Proving the ground-state spin of a complete bipartite graph of 2 and 6 sites as the repulsion varies

The eight sites have one orbital each, and the 12 bonds are 2–3, 1–3, 1–4, 1–5, 1–6, 1–7, 1–8, 2–4, 2–5, 2–6, 2–7 and 2–8. The Hamiltonian is H = −t Σ hᵢⱼ + U Σ nᵢ↑nᵢ↓, where hᵢⱼ = Σσ (c†ᵢσ cⱼσ + h.c.) hops along a bond. Here t = 1, so energies are in units of t.

E(S) is the finite model's lowest energy with seven electrons and total spin S. Which spin is lowest at each point of 6 ≤ U ≤ 12?

Lower bounds are rounded down, intervals where the spin is proved are rounded inwards, and those that contain a crossing outwards. Percentages come from the printed intervals.

The one-electron levels are ±3.464 and 0 (six times), so seven free electrons leave an open shell, with five in the six orbitals at 0. Values on a grid prove nothing in between, but each E is a minimum of functions linear in U, and so is concave. It therefore lies above the chord through any two lower bounds, between their points, and below the straight line ⟨H(U)⟩ of any one trial state, whose slope is that state's number of doubly occupied sites. The lower bounds below come from verified Cholesky factorizations (the numbers of multiplets are 2352 for S = 1/2 and 216 for S = 5/2; 12 s in all), and the lines from the lowest state at each point, rounded upwards.

U | E(1/2) ≥ | line above E(1/2) | E(5/2) ≥ | line above E(5/2) | other spins ≥
6 | −4.4991 | −5.604 + 0.1842U | −4.5927 | −5.942 + 0.2249U | −4.4058
8 | −4.1981 | −5.1775 + 0.1225U | −4.2138 | −5.4817 + 0.1586U | −4.1230
8.5 | −4.1397 | −5.0875 + 0.1116U | −4.1378 | −5.3763 + 0.1458U | −4.0702
9 | −4.0864 | −5.0034 + 0.102U | −4.0678 | −5.2754 + 0.1342U | −4.0227
12 | −3.8455 | −4.6024 + 0.0631U | −3.7464 | −4.7665 + 0.0851U | −3.8153

The lines above E(1/2) from U = 9 and 12 meet at U ≈ 10.3085, at a height of −3.9519. The nearest rival chord, under the other spins, is at −3.9322 there and clears both ends too, so S = 1/2 on that whole interval. Between U = 8 and 8.5, the chord under E(1/2) minus the line −5.4817 + 0.1586U above E(5/2) goes from 0.0148 to −0.0061, which gives S = 5/2 from 8 up to 8.354. Between U = 8.5 and 8, the chord under E(5/2) minus the line −5.0875 + 0.1116U above E(1/2) goes from 0.0011 to −0.0191, which gives S = 1/2 from 8.5 down to 8.473. The points were chosen one at a time, each near the middle of a long stretch that was still open. Using every interval's chords and the lines from its two ends, they decide this much:

point added | proved | share of the range left open
6 and 12 | S = 5/2 on (6, 6.8); S = 1/2 on (11.16, 12) | 73%
8 | S = 5/2 on (6, 8.21); S = 1/2 on (10.17, 12) | 33%
9 | S = 5/2 on (6, 8.31); S = 1/2 on (8.6, 12) | 4.8%
8.5 | S = 5/2 on (6, 8.406); S = 1/2 on (8.473, 12) | 1.1%

The sextet and the doublet cross somewhere in 8.406 ≤ U ≤ 8.473. At U = 8.5 their lines' slopes are 0.1458 and 0.1116, so raising U favours the doublet.